Order of two Bloch levels at H in a body-centred cubic lattice with space group I432

A particle in the infinite continuum has H = −∇² + V, with

V = −C₁ + 0.5 C₂ + C₃
C₁ = cos(x + y) + cos(x − y) + cyclic
C₂ = cos(2x + 2y) + cos(2x − 2y) + cyclic
C₃ = sin 3x sin 2y sin z − sin 3x sin y sin 2z + cyclic

Lengths are in units of a/2π and energies of (2πħ/a)²/2m, for a cube of side a. Reciprocal vectors G = (h, j, l) have integer entries with h + j + l even, and |G|² = h² + j² + l².

At Bloch vector k = (1, 0, 0), sector A is even under (x, y, z) → (x, −z, y), and odd under (−x, −y, z). Sector B is even under (−x, z, y) and (−z, −x, y). Bound their lowest levels, E_A and E_B, and Δ = E_B − E_A. “+ cyclic” adds the two images, under x → y → z → x, of all the terms before it in its sum.

Bounds are rounded outwards (lower ones down, upper ones up), and each term in a sum's upper bound is rounded up. Percentages, and bounds on Δ for this V, come from the printed numbers.

Term by term V ≥ −(1×6 + 0.5×6 + 1×6) = −15, and subdividing the cell proves V ≥ v = −4.01.

Sector A has symmetrized waves of kinetic energy 1, 3, 5, …, of which twelve are needed.

function | kinetic energy t | mean square
f₁ = sin x | 1 | 1/2
f₂ = sin x cos y cos z | 3 | 1/8
f₃ = sin 2x cos y + sin 2x cos z | 5 | 1/2
f₄ = sin x cos 2y + sin x cos 2z | 5 | 1/2
f₅ = cos 2x sin 2y sin z − cos 2x sin y sin 2z | 9 | 1/4
f₆ = sin x cos 2y cos 2z | 9 | 1/8
f₇ = cos x sin 3y sin z − cos x sin y sin 3z | 11 | 1/4
f₈ = sin 3x cos 2y + sin 3x cos 2z | 13 | 1/2
f₉ = sin 3y sin 2z − sin 2y sin 3z | 13 | 1/2
f₁₀ = cos 2x sin 3y sin 2z − cos 2x sin 2y sin 3z | 17 | 1/4
f₁₁ = cos 3x sin 3y sin z − cos 3x sin y sin 3z | 19 | 1/4
f₁₂ = cos 4x sin 2y sin z − cos 4x sin y sin 2z | 21 | 1/4

C₁f₁ = 2 f₂ + f₃
C₂f₁ = −f₄ + 2 f₆ + f₈
C₃f₁ = (1/2) f₅ − (1/2) f₇ + (1/2) f₉ − (1/2) f₁₀ + (1/2) f₁₁ − (1/2) f₁₂
Vf₁ = −2 f₂ − f₃ − 0.5 f₄ + 0.5 f₅ + f₆ − 0.5 f₇ + 0.5 f₈ + 0.5 f₉ − 0.5 f₁₀ + 0.5 f₁₁ − 0.5 f₁₂

So f₁ has energy θ = 1, and squared couplings (after normalization) w₂ = 2²/4 = 1, w₃ = 1² = 1, w₄ = 0.5² = 0.25, w₅ = 0.5²/2 = 0.125, w₆ = 1²/4 = 0.25, w₇ = 0.5²/2 = 0.125, w₈ = 0.5² = 0.25, w₉ = 0.5² = 0.25, w₁₀ = 0.5²/2 = 0.125, w₁₁ = 0.5²/2 = 0.125 and w₁₂ = 0.5²/2 = 0.125. Orthogonal to f₁, H ≥ t + v ≥ 3 − 4.01 = −1.01. By the Schur complement, any E below −1.01 with Σ w/(t + v − E) ≤ θ − E is a lower bound. At E = −1.54 the sum is 1/0.53 + 1.25/2.53 + 0.375/6.53 + 0.125/8.53 + 0.5/10.53 + 0.125/14.53 + 0.125/16.53 + 0.125/18.53 ≤ 1.887 + 0.495 + 0.058 + 0.015 + 0.048 + 0.009 + 0.008 + 0.007 = 2.527, and θ − E = 2.54, so E_A ≥ −1.54. Temple's inequality gives nothing from f₁, since −1.01, the bound on the sector's second level, doesn't exceed θ. V averages −0.25 in f₂, so f₁ + u f₂ has energy (1 − u + 0.6875 u²)/(1 + 0.25 u²), and u = 0.91 gives E_A ≤ 0.55.

Sector B starts at t = 1, 3, 5, …, of which six are needed.

function | t | mean square
g₁ = cos x + cos y + cos z | 1 | 3/2
g₂ = cos x cos y cos z | 3 | 1/8
g₃ = cos 2x cos y + cos 2x cos z + cyclic | 5 | 3/2
g₄ = cos 2x cos 2y cos z + cyclic | 9 | 3/8
g₅ = cos 3x cos 2y + cos 3x cos 2z + cyclic | 13 | 3/2
g₆ = sin 4x sin 2y sin z − sin 4x sin y sin 2z + cyclic | 21 | 3/4

C₁g₁ = 2 g₁ + 6 g₂ + g₃
C₂g₁ = g₃ + 2 g₄ + g₅
C₃g₁ = (1/2) g₆
Vg₁ = −2 g₁ − 6 g₂ − 0.5 g₃ + g₄ + 0.5 g₅ + 0.5 g₆

Here θ = 1 − 2 = −1, and w₂ = 6²/12 = 3, w₃ = 0.5² = 0.25, w₄ = 1²/4 = 0.25, w₅ = 0.5² = 0.25 and w₆ = 0.5²/2 = 0.125. E must stay below 3 − 4.01 = −1.01. At E = −2.81 the sum is 3/1.8 + 0.25/3.8 + 0.25/7.8 + 0.25/11.8 + 0.125/19.8 ≤ 1.667 + 0.066 + 0.033 + 0.022 + 0.007 = 1.795, and θ − E = 1.81, so E_B ≥ −2.81. Temple fails, as −1.01 ≤ θ. V averages 0.75 in g₂, so g₁ + u g₂ has energy (−1 − u + 0.3125 u²)/(1 + (1/12) u²), and u = 1.1 gives E_B ≤ −1.56.

So far −3.36 ≤ Δ ≤ −0.02, which already puts B lower. Now let P project on a sector's n functions of least kinetic energy, listed above or not. Ritz's upper bound ignores the rest. Schur's lower bound keeps the couplings to them, but lowers V to −4.01 among them. Aronszajn's lowers W = V + 4.01 ≥ 0 to WP(PWP)⁻¹PW, and also bounds the second level, which Temple's inequality needs.

sector | n | Ritz (upper) | Schur | Aronszajn | Temple | (upper − best lower)/splitting | time
A | 1 | 1.00 | −1.54 | −1.24 | no bound | 140% | 4 ms
A | 5 | −0.101 | −0.212 | −0.199 | −0.408 | 6.1% | 5 ms
A | 12 | −0.156 | −0.177 | −0.177 | −0.252 | 1.3% | 6 ms
A | 30 | −0.1709 | −0.1722 | −0.1721 | −0.1813 | 0.075% | 9 ms
A | 74 | −0.171936 | −0.171954 | −0.171954 | −0.172208 | 0.0011% | 22 ms
B | 1 | −1.00 | −2.81 | −2.17 | −3.33 | 73% | 4 ms
B | 3 | −1.754 | −1.775 | −1.775 | −1.811 | 1.3% | 4 ms
B | 7 | −1.7668 | −1.7716 | −1.7714 | −1.7863 | 0.29% | 4 ms
B | 16 | −1.77085 | −1.77097 | −1.77097 | −1.77162 | 0.0075% | 5 ms
B | 37 | −1.77094924 | −1.77094979 | −1.77094979 | −1.77095618 | 3.4×10⁻⁵% | 7 ms

Hence −1.59901379 ≤ Δ ≤ −1.59899524, and B is lower. Among all the levels at this k (uncertified), E_A is shared by bands 2 to 4 and E_B is band 1.

First-order perturbation theory gives Δ = −2. Second order gives 1 − 1/2 − 1.25/4 − 0.375/8 − 0.125/10 − 0.5/12 − 0.125/16 − 0.125/18 − 0.125/20 ≈ 0.065 for A, which is provably too high, by about 15% of |Δ|. For B it gives −1 − 3/2 − 0.25/4 − 0.25/8 − 0.25/12 − 0.125/20 ≈ −2.621, which is provably too low, by about 53% of |Δ|.

By Hellmann–Feynman, ⟨C⟩ is a level's slope in that term's amplitude. Every term has mean 0 in f₁. The means in the converged states are uncertified, and the last column is proved.

term | mean in state A | in g₁ | in state B | Δ without the term
C₁ | 2.06 | 2 | 3.38 | [0.0654, 0.0655]
C₂ | −0.36 | 0 | 0.45 | [−2.11, −2.10]
C₃ | −0.02 | 0 | −0.002 | [−1.61, −1.60]

Removing C₁ reverses the order.